Ground-state conditions that use the Hamiltonian: one C=N bond and one lone pair of the molecule C=NN(C)N

The molecule C₂H₇N₃ (SMILES C=NN(C)N, with its heavy atoms numbered from the left). Bond lengths in Å: C1–N2 1.27. We keep 6 electrons in 5 localized RHF/6-31G orbitals, and freeze the other 34. Filled in the mean field: 1 = σ(C1–N2), 2 = sp(N2), 3 = π(C1–N2). Empty: 4 = π*(C1–N2), 5 = σ*(C1–N2).

H = Σ h_pq E_pq + ½ Σ (pq|rs)(E_pq E_rs − δ_qr E_ps), where E_pq = a_p†a_q + b_p†b_q, and a and b annihilate up and down electrons. Our bounds are for this finite model, defined by these rounded integrals, with h_pq = h_qp, (pq|rs) = (qp|rs) = (rs|pq) and all others zero. Repulsion integrals under 2 were replaced by their mean field. All energies are in millihartree.
h11 = −3981, h22 = −3229, h33 = −2868, h44 = −2605, h55 = −2472, h12 = −141, h15 = 359, h23 = −2, h25 = 67, h34 = 413, h45 = 1
(11|11) = 827, (11|22) = 533, (11|33) = 556, (11|44) = 552, (11|55) = 728, (22|22) = 765, (22|33) = 458, (22|44) = 494, (22|55) = 516, (33|33) = 488, (33|44) = 491, (33|55) = 532, (44|44) = 520, (44|55) = 546, (55|55) = 699
(12|12) = 32, (13|13) = 67, (14|14) = 28, (15|15) = 162, (23|23) = 32, (24|24) = 42, (25|25) = 30, (34|34) = 151, (35|35) = 30, (45|45) = 40
(11|12) = −11, (11|15) = −66, (11|25) = −35, (11|34) = −55, (22|12) = 41, (22|15) = −130, (22|25) = 12, (22|34) = −163, (33|12) = 3, (33|15) = −23, (33|25) = −19, (33|34) = −27, (44|12) = 3, (44|15) = −41, (44|25) = −13, (44|34) = −46, (55|12) = −10, (55|15) = −37, (55|25) = −28, (55|34) = −27
(12|15) = −19, (12|25) = −16, (12|34) = −20, (13|14) = −14, (13|23) = 18, (13|24) = −27, (13|35) = 2, (13|45) = 47, (14|23) = −16, (14|24) = 15, (14|35) = 27, (14|45) = −9, (15|25) = −16, (15|34) = 119, (23|24) = −35, (23|35) = −9, (23|45) = 10, (24|35) = 6, (24|45) = −18, (25|34) = −17

We want to raise a lower bound on the energy E of the lowest singlet by using that it is an eigenstate, and not just any state. The variational 2-RDM (two-electron reduced density matrix) lower bound, or bootstrap, is a semidefinite program. Its unknowns are the one- and two-body moments (expectation values), and it minimizes ⟨H⟩ under conditions that the true state meets. The moments that it finds, the minimizer, need not be those of any state. They can be taken real, and averaged over spin rotations. They obey the sum rules ⟨N⟩ = 6, ⟨E_pq N⟩ = 6⟨E_pq⟩ and ⟨S²⟩ = 0, with ⟨b_p†a_q S₊⟩ = 0 since S₊ = Σ a_p†b_p annihilates a singlet. The usual conditions are ⟨O†O⟩ ≥ 0 for every O that removes two electrons (the P condition), adds two (Q) or moves one (G), and each splits into a singlet and a triplet block by the spin of O. We first tried the removal, attachment and spin-flip conditions below on top of P, Q and G, with thresholds just under the exact ones, but together they closed under 1% of the gap. So, to give them more to do, we start with Q alone. At each step we try further conditions, going on to larger ones, up to a limit, if none gains much. We shortlist them by their results, and from that list keep the cheapest that gains at least half as much as the best.

For orbital 1, say, α1 = a1†a1, β1 = b1†b1, α1′ = 1 − α1, n1 = E11, m1 = 2 − n1, S1 is its spin, and z1, s1 and d1 project on zero, single and double occupation. A configuration lists the number of electrons in each orbital. The upper bound comes from a trial state, here the lowest singlet eigenvector, at −12207.960. Its main configurations, with their weights rounded down, are 22200 95.8%, 22020 2.8%, 12111 0.80%, 02202 0.27%, 20220 0.10%, 21111 0.06%. Numbers are computed in floating point unless they are called proved. Proved bounds are rounded outwards. Unproved energies and gains can be off by 1 in their last digit, as we round them so that they add up. Working uses the printed numbers, an expectation value given without working uses the unrounded moments, and a 0 may be a small number rounded.

Erdahl's T1 condition is ⟨O†O + OO†⟩ ≥ 0 for any sum O of products of three annihilators. The three-body terms cancel.
If O takes the state into sectors whose energies are all at least E + Δ, then ⟨O†[H, O]⟩ ≥ Δ⟨O†O⟩. With O a combination of single annihilators (removal) or creators (attachment), this is a matrix condition on the two-body moments, as in the extended Koopmans theorem. For spin flips, O is a combination of the a_p†b_q, and we add the same inequality for O†, which cancels the three-body terms.

We need proved thresholds Δ. The trial state proves E ≤ −12207.959, and P, Q, G and all of T1 prove these bounds on the neighbouring sectors, all rounded outwards.
Removing an electron gives a doublet, at least −11746.207. So removal energies are at least −11746.207 − (−12207.959) ≥ 461.
Adding an electron gives a doublet, at least −11931.110. So attachment energies are at least −11931.110 − (−12207.959) ≥ 276.
Flipping a spin gives a triplet, at least −11958.132. So spin-flip energies are at least −11958.132 − (−12207.959) ≥ 249.

Step 1. Q alone gives −12382.265, which leaves a gap of 174.305. We show a few of the moments, rounded, in units of 10⁻³. We mostly pick ones that differ a lot from the trial state's, or that a test below depends on.
moment | meaning | trial state | minimizer
d4 | π*(C1–N2) doubly occupied | 30 | 523
d5 | σ*(C1–N2) doubly occupied | 3 | 517
n4n5 | electrons in π*(C1–N2) times electrons in σ*(C1–N2) | 10 | −815
S1·S5 | spin correlation of σ(C1–N2) and σ*(C1–N2) | −5 | −1
S4·S5 | spin correlation of π*(C1–N2) and σ*(C1–N2) | −3 | 714
E51² | a pair from σ(C1–N2) to σ*(C1–N2) | −107 | −496
E54² | a pair from π*(C1–N2) to σ*(C1–N2) | 7 | −2875
Against the trial state, the minimizer changes the terms of H that move no electrons by +104.02. Among the others, it saves most on moving a pair from π*(C1–N2) to σ*(C1–N2) (−115.25), then a pair from σ(C1–N2) to σ*(C1–N2) (−63.04), then two electrons from σ(C1–N2) and π(C1–N2) to π*(C1–N2) and σ*(C1–N2) (−57.48).
With K = n4 + n5 electrons excited, ⟨K(K − 1)⟩/⟨K⟩ would be 1 for double excitations alone. It is 1.03 in the trial state and 2.72 in the minimizer, whose excitations come in larger bunches.

The largest Δ at which each condition holds in the trial state is 482 for removal, 279 for attachment and 252 for spin flips, and in the minimizer 523, 406 and −48. That leaves out the eigenvectors of the right-hand side's matrix with eigenvalues under 0.0001.

At each step we search separately for broken removal, attachment and spin-flip inequalities, and reserve up to two numbered tests for them in this step, and up to one in each later step, even if other kinds of test promise more. To find the other numbered tests, we scan thousands of simple inequalities at the minimizer, and pick a few that it breaks, favouring short ones with a large estimated gain.

(1) This tests the energy of flipping a spin in π*(C1–N2) and σ*(C1–N2), with O = a4†b5 + a5†b4. We write out the commutator's largest terms, with the moments as plain numbers, and add the others last.
⟨[O†, [H, O]]⟩ = ⟨127 E54² − 306 d5 + 121 E53² − 121 E43² − 134 E51² + 134 E41² + (254/3) S4·S5 + …⟩ = 127(−2.8745) − 306(0.5168) + 121(0.6423) − 121(−0.6379) − 134(−0.4962) + 134(0.4928) + (254/3)(0.7135) + 82.64 ≈ −92.72
⟨O†O + OO†⟩ = ⟨n4 + n5 − n4n5 + (4/3) S4·S5 − 2 E54²⟩ = 7.6806
With Δ = 249, ⟨[O†, [H, O]]⟩ − Δ⟨O†O + OO†⟩ = −92.72 − 249(7.6806) ≈ −2005.19, which is impossible. The trial state gives 61.29.

(2) An odd number of electrons in σ(C1–N2) leaves a net spin. With Y = m1 − 1 and T = S1 + 2 S5, Y + 2Tz is odd, so its square is at least 1, and averaging over rotations gives 3Y² + 4T² ≥ 3.
⟨Y²⟩ = ⟨1 − m1 + 2 z1⟩ = 1000 − 63 + 2(43) = 1023
⟨T²⟩ = ⟨¾ s1 + 3 s5 + 4 S1·S5⟩ = ¾(−22) + 3(−964) + 4(−1) = −2912.5
⟨3Y² + 4T² − 3⟩ = 3(1023) + 4(−2912.5) − 3000 = −11581, which is impossible. The trial state gives 31.

Braces limit O to some orbitals. We can ask that a few orbitals have a positive reduced density matrix, with only the electron numbers and spins that the other orbitals can complete. Its higher moments are new unknowns, shared with any other condition on those orbitals.
A condition's cost is its number of Lagrange multipliers: one for an equation or inequality, and r(r + 1)/2 for each spin block with r rows, which makes 1000 for P, Q and G. Its least eigenvalue is that of its matrix at the current minimizer, in the moments' units, with a row for each distinct product of operators. Its gain is the rise in the bound when we add it and solve again. A density matrix has a row for each allowed state. Higher moments are chosen to make the least eigenvalue as large as possible, even where kept conditions share them.
To search for good orbitals for a type of condition, we estimate the gains of many choices, solve with up to three of the most promising, and list the best. Other candidates may just take the orbitals of a numbered test. In all we solve with 13 conditions, and list 11.
condition | cost | least eigenvalue | gain
(1) alone | 1 | – | 21.029
removal energies ≥ 461 | 15 | – | 0.000
attachment energies ≥ 276 | 15 | – | 0.000
density matrix of {1,5} | 15 | −121 | 11.958
(2) for every choice of orbitals | 20 | – | 11.603
T1 on {3,4,5} | 37 | −955 | 86.743
triplet P | 55 | 0 | 0.000
singlet P | 120 | −918 | 71.914
triplet G | 325 | −955 | 72.961
singlet G | 325 | −1907 | 169.446
spin-flip energies ≥ 249 | 325 | – | 72.211
We keep T1 on {3,4,5}, and the gap falls to 87.562.

Step 2.
moment | meaning | trial state | minimizer
m1 | holes in σ(C1–N2) | 14 | 63
n4 | electrons in π*(C1–N2) | 68 | 169
m3n4 | holes in π(C1–N2) times electrons in π*(C1–N2) | 123 | 254
E43² | a pair from π(C1–N2) to π*(C1–N2) | −331 | −391
E51E43 | electrons from σ(C1–N2) to σ*(C1–N2) and from π(C1–N2) to π*(C1–N2) | −163 | −600
⟨K(K − 1)⟩/⟨K⟩ is 1.81, against 1.03 in the trial state.

(3) This tests the energy of flipping a spin in π(C1–N2) and π*(C1–N2), with O = a3†b4 + a4†b3.
⟨[O†, [H, O]]⟩ = ⟨718 − 330 n4 − 362 m3 − (188/3) E51E43 − (256/3) E41E53 + 26 E43² − 58 d4 + …⟩ = 718 − 330(0.1686) − 362(0.1271) − (188/3)(−0.6) − (256/3)(0.2861) + 26(−0.3912) − 58(0.0814) + 0.37 ≈ 615.02
⟨O†O + OO†⟩ = ⟨2 − m3 − n4 + m3n4 + (4/3) S3·S4 − 2 E43²⟩ = 2.7409
With Δ = 249, ⟨[O†, [H, O]]⟩ − Δ⟨O†O + OO†⟩ = 615.02 − 249(2.7409) ≈ −67.46, which is impossible. The trial state gives 11.57. Mixing in 67.46/79.03 ≈ 85% of the trial state would repair it, so alone it can close at most that much of the gap.

(4) This tests the amplitude for moving two electrons from σ(C1–N2) and π(C1–N2) to π*(C1–N2) and σ*(C1–N2) with the T1 operators u = b1a3a5, v = a1a3b5 and w = a4a5b5, writing (u,v) for ⟨u†v + vu†⟩.
(u,u) = ⟨β1α3α5 + β1′α3′α5′⟩ = ⟨½ n5 + ¼ m1m3 − ¼ m1n5 − ¼ m3n5 − ⅓ S1·S3 − ⅓ S1·S5 + ⅓ S3·S5⟩ = ½(60) + ¼(99) − ¼(116) − ¼(87) − ⅓(−2) − ⅓(2) + ⅓(−11) ≈ 0.3
(v,v) = ⟨α1α3β5 + α1′α3′β5′⟩ = ⟨½ n5 + ¼ m1m3 − ¼ m1n5 − ¼ m3n5 + ⅓ S1·S3 − ⅓ S1·S5 − ⅓ S3·S5⟩ = ½(60) + ¼(99) − ¼(116) − ¼(87) + ⅓(−2) − ⅓(2) − ⅓(−11) ≈ 6.3
(w,w) = ⟨α4α5β5 + α4′α5′β5′⟩ = ⟨1 − ½ n4 − n5 + d5 + ½ n4n5⟩ = 1000 − ½(169) − 60 + 19 + ½(106) = 927.5
(u,v) = ⟨−a1†b5†b1a5⟩ = ⟨⅔ S1·S5⟩ = ⅔(2) ≈ 1.3
(u,w) = ⟨a4†b5†b1a3⟩ = ⟨⅙ E41E53 + ⅓ E51E43⟩ = ⅙(286) + ⅓(−600) ≈ −152
(v,w) = ⟨a4†a5†a3a1⟩ = ⟨⅙ E41E53 − ⅙ E51E43⟩ = ⅙(286) − ⅙(−600) ≈ 148
For O = 5u − 4v + w, (O,O) = 25(0.3) + 16(6.3) + 927.5 − 40(1.3) + 10(−152) − 8(148) ≈ −1720, which is impossible. The trial state gives 510. So alone it can close at most 1720/2230 ≈ 77% of the gap.

Three sets in braces give the orbitals for each of O's three factors. The stability condition is ⟨[O†, [H, O]]⟩ ≥ 0 for every combination O of the E_pq, which keeps N and S and so can't lower the energy.
We solve with 14 conditions, and list 12.
condition | cost | least eigenvalue | gain
(4) alone | 1 | – | 25.264
(3) alone | 1 | – | 1.616
removal energies ≥ 461 | 15 | – | 0.000
attachment energies ≥ 276 | 15 | – | 0.000
T1 on {5}{1,4}{3,5} | 24 | −45 | 26.732
T1 on {1,3,5} | 37 | −25 | 2.939
triplet P | 55 | 0.10 | 0.000
singlet P | 120 | −128 | 7.270
spin-flip energies ≥ 249 | 325 | – | 5.473
stability condition | 325 | – | 0.000
triplet G | 325 | −108 | 9.929
singlet G | 325 | −208 | 82.763
The last addition has cut the gain of singlet P from 71.914 to 7.270. We keep singlet G, and the gap falls to 4.799.

Step 3. The unit is now 10⁻⁴.
moment | meaning | trial state | minimizer
z1 | σ(C1–N2) empty | 31 | 51
m1n4 | holes in σ(C1–N2) times electrons in π*(C1–N2) | 96 | 192
n4n5 | electrons in π*(C1–N2) times electrons in σ*(C1–N2) | 99 | 214
S1·S4 | spin correlation of σ(C1–N2) and π*(C1–N2) | 19 | 28
E51² | a pair from σ(C1–N2) to σ*(C1–N2) | −1071 | −1403
⟨K(K − 1)⟩/⟨K⟩ is 1.31, against 1.03 in the trial state.

(5) W = 3 S1·S5 + 2 S1·S3 vanishes unless σ(C1–N2) has an unpaired electron. If only orbital 5 has one too, W ≥ −9/4, and if only 3 has, W ≥ −3/2. If both have, W is 5/4 in the quartet and −5/4 ± ½√7 in the doublets. So, rounding down, W ≥ −(21/8) s1.
⟨(21/8) s1 + 3 S1·S5 + 2 S1·S3⟩ = (21/8)(62) + 3(−47) + 2(−30) ≈ −38, which is impossible. The trial state gives 10.6. So alone it can close at most 38/48.6 ≈ 78% of the gap.

(6) The spin of π*(C1–N2) can couple to σ(C1–N2) only while that holds one electron, and S1·S4 is −¾ in a singlet and ¼ in a triplet. So S1·S4 ≤ ¼ s1.
⟨¼ s1 − S1·S4⟩ = ¼(62) − 28 = −12.5, which is impossible. The trial state gives 1.3.

We solve with 12 conditions, and list 10.
condition | cost | least eigenvalue | gain
(6) alone | 1 | – | 0.307
(5) alone | 1 | – | 0.391
attachment energies ≥ 276 | 15 | – | 0.000
removal energies ≥ 461 | 15 | – | 0.000
T1 on {1,2,5} | 37 | −10 | 0.601
triplet P | 55 | 2.9 | 0.000
density matrix of {1,3,5} | 91 | −2.2 | 2.125
singlet P | 120 | −122 | 1.173
triplet G | 325 | −34 | 2.082
spin-flip energies ≥ 249 | 325 | – | 0.005
We keep the density matrix of {1,3,5}, and the gap falls to 2.674.

Step 4. The unit is now 10⁻⁵.
moment | meaning | trial state | minimizer
z3 | π(C1–N2) empty | 2872 | 3040
m2n5 | holes in sp(N2) times electrons in σ*(C1–N2) | 176 | 750
n4n5 | electrons in π*(C1–N2) times electrons in σ*(C1–N2) | 993 | 1825
E52² | a pair from sp(N2) to σ*(C1–N2) | −2567 | −6516
E54² | a pair from π*(C1–N2) to σ*(C1–N2) | 671 | −386
Against the trial state, the minimizer changes the terms of H that move no electrons by +3.18. Among the others, it saves most on moving a pair from sp(N2) to σ*(C1–N2) (−1.18), then a pair from σ(C1–N2) to σ*(C1–N2) (−1.07), then a pair from π(C1–N2) to π*(C1–N2) (−1.06).
⟨K(K − 1)⟩/⟨K⟩ is 1.21, against 1.03 in the trial state.

(7) This tests the amplitude for moving a pair from π(C1–N2) to π*(C1–N2) with the T1 operators u = a1a5b5, v = a1a4b4, w = a1a3b3 and x = a1a2b2.
(u,u) = ⟨α1α5β5 + α1′α5′β5′⟩ = ⟨½ m1 + d5 − ½ m1n5⟩ = 64
(v,v) = ⟨α1α4β4 + α1′α4′β4′⟩ = ⟨½ m1 + d4 − ½ m1n4⟩ = 3170
(w,w) = ⟨α1α3β3 + α1′α3′β3′⟩ = ⟨1 − ½ m1 − m3 + z3 + ½ m1m3⟩ = 96056
(x,x) = ⟨α1α2β2 + α1′α2′β2′⟩ = ⟨1 − ½ m1 − m2 + z2 + ½ m1m2⟩ = 99100
(u,v) = ⟨a5†b5†b4a4⟩ = ⟨½ E54²⟩ = −193
(u,w) = ⟨a5†b5†b3a3⟩ = ⟨½ E53²⟩ = −2298
(u,x) = ⟨a5†b5†b2a2⟩ = ⟨½ E52²⟩ = −3258
(v,w) = ⟨a4†b4†b3a3⟩ = ⟨½ E43²⟩ = −16890
(v,x) = ⟨a4†b4†b2a2⟩ = ⟨½ E42²⟩ = −3848
(w,x) = ⟨a3†b3†b2a2⟩ = ⟨½ E32²⟩ = 751
For O = 13u + 11v + 2w + x, (O,O) = 169(64) + 121(3170) + 4(96056) + 99100 + 286(−193) + 52(−2298) + 26(−3258) + 44(−16890) + 22(−3848) + 4(751) = −206504, which is impossible. The trial state gives 71619. So alone it can close at most 206504/278123 ≈ 74% of the gap.

(8) The spin of π(C1–N2) can't pair fully with σ(C1–N2) and π*(C1–N2) at once. They have spin j ≤ 1, and its product with a spin ½ is at least −(j + 1)/2. So S3·(S1 + S4) ≥ −s3.
⟨s3 + S1·S3 + S3·S4⟩ = 703 + (−273) + (−464) = −34, which is impossible. The trial state gives 28.4.

T2 is like T1, but for products of a creator followed by two annihilators.
We solve with 27 conditions, and list 12. From a long list like this one we also drop some at random, but never the best of all.
condition | cost | least eigenvalue | gain
(7) alone | 1 | – | 0.289
(7) with any coefficients | 10 | −727 | 0.447
attachment energies ≥ 276 | 15 | – | 0.000
removal energies ≥ 461 | 15 | – | 0.000
triplet P | 55 | 40 | 0.000
density matrix of {1,3,4} | 91 | −10 | 0.448
singlet P | 120 | −781 | 0.616
density matrices of {1,2,3}, {1,2,4} and {1,2,5} | 273 | −22 | 1.041
triplet G | 325 | −203 | 0.627
spin-flip energies ≥ 249 | 325 | – | 0.000
density matrix of {1,3,4,5} | 475 | −58 | 1.992
T2 on {1,3,4}†{3,4}{1,3,5} | 681 | −229 | 0.886
We keep the density matrices of {1,2,3}, {1,2,4} and {1,2,5}, and the gap falls to 1.633.

Step 5. The unit is now 10⁻⁴.
moment | meaning | trial state | minimizer
m1m3 | holes in σ(C1–N2) times holes in π(C1–N2) | 91 | 114
m3n4 | holes in π(C1–N2) times electrons in π*(C1–N2) | 1228 | 1290
S1·S3 | spin correlation of σ(C1–N2) and π(C1–N2) | −34 | −23
S4·S5 | spin correlation of π*(C1–N2) and σ*(C1–N2) | −32 | −21
E43² | a pair from π(C1–N2) to π*(C1–N2) | −3307 | −3385

(9) This tests the amplitude for moving a pair from π(C1–N2) to π*(C1–N2) with the T2 operators u = b1†a3a4, v = b3†a1a4 and w = b4†a1a3.
(u,u) = ⟨β1′α3α4 + β1α3′α4′⟩ = ⟨½ m3 − ¼ m1m3 + ¼ m1n4 − ¼ m3n4 + ⅓ S1·S3 + ⅓ S1·S4 + ⅓ S3·S4⟩ = 2
(v,v) = ⟨α1β3′α4 + α1′β3α4′⟩ = ⟨½ m1 − ¼ m1m3 − ¼ m1n4 + ¼ m3n4 + ⅓ S1·S3 + ⅓ S1·S4 + ⅓ S3·S4⟩ = 319
(w,w) = ⟨α1α3β4′ + α1′α3′β4⟩ = ⟨1 − ½ m1 − ½ m3 − ½ n4 + ¼ m1m3 + ¼ m1n4 + ¼ m3n4 + ⅓ S1·S3 + ⅓ S1·S4 + ⅓ S3·S4⟩ = 9589
(u,v) = ⟨−a3†b3†b1a1⟩ = ⟨−½ E31²⟩ = −30
(u,w) = ⟨a4†b4†b1a1⟩ = ⟨½ E41²⟩ = −103
(v,w) = ⟨−a4†b4†b3a3⟩ = ⟨−½ E43²⟩ = 1692
For O = 15u + 7v − w, (O,O) = 225(2) + 49(319) + 9589 + 210(−30) − 30(−103) − 14(1692) = −1228, which is impossible. The trial state gives 309. So alone it can close at most 1228/1537 ≈ 80% of the gap.

We solve with 12 conditions, and list 10.
condition | cost | least eigenvalue | gain
(9) alone | 1 | – | 0.174
attachment energies ≥ 276 | 15 | – | 0.000
removal energies ≥ 461 | 15 | – | 0.000
triplet P | 55 | 6.6 | 0.000
(9) for every choice of orbitals | 60 | – | 0.174
singlet P | 120 | −48 | 0.216
T1 on {1,3,4,5} | 220 | −32 | 0.290
density matrices of {1,3,4}, {2,3,4} and {3,4,5} | 273 | −3.7 | 0.723
spin-flip energies ≥ 249 | 325 | – | 0.000
triplet G | 325 | −6.5 | 0.074
We keep the density matrices of {1,3,4}, {2,3,4} and {3,4,5}, and the gap falls to 0.910.

How much does the threshold matter? The least spin-flip energy, from the sectors' lowest eigenvalues, is 251.2. We impose the spin-flip condition with several thresholds, valid or not.
Δ | bound at the start | with our other additions
149 | −12319.252 | −12208.870
249 | −12310.054 | −12208.870
256 | −12307.699 | −12208.210
281 | −12295.704 | −12168.828
351 | over 100 above the trial state | over 100 above the trial state
From Δ = 281 on, a result lies above the trial state's −12207.960. So a threshold that is only guessed can give a false bound.

T2′ extends T2 by letting each of its two squares add its own single annihilators, on any of the same orbitals, to O.
Our five additions cost 999. Leaving out each addition in turn would lose 0.000, 59.814, 0.342, 1.003 and 0.723. So T1 on {3,4,5} could now be dropped. For comparison, P, Q and G leave 1.652 alone, or 0.022 with all of T2′.

For the conditions that we kept, the Lagrange multipliers write H as a constant plus terms with nonnegative expectation values (a sum-of-squares certificate, too long to print). Rounding them and the trial state, checking in exact arithmetic and rounding the result outwards proves −12208.870 ≤ E ≤ −12207.959.
Evaluating the certificate in the trial state shows where the remaining gap is, rounded so as to add up: 0.135 in Q, 0.640 in singlet G, 0.043 in the density matrix of {1,3,5}, 0.038 in the density matrices of {1,2,3}, {1,2,4} and {1,2,5} and 0.054 in the density matrices of {1,3,4}, {2,3,4} and {3,4,5}. The other condition has under 0.001.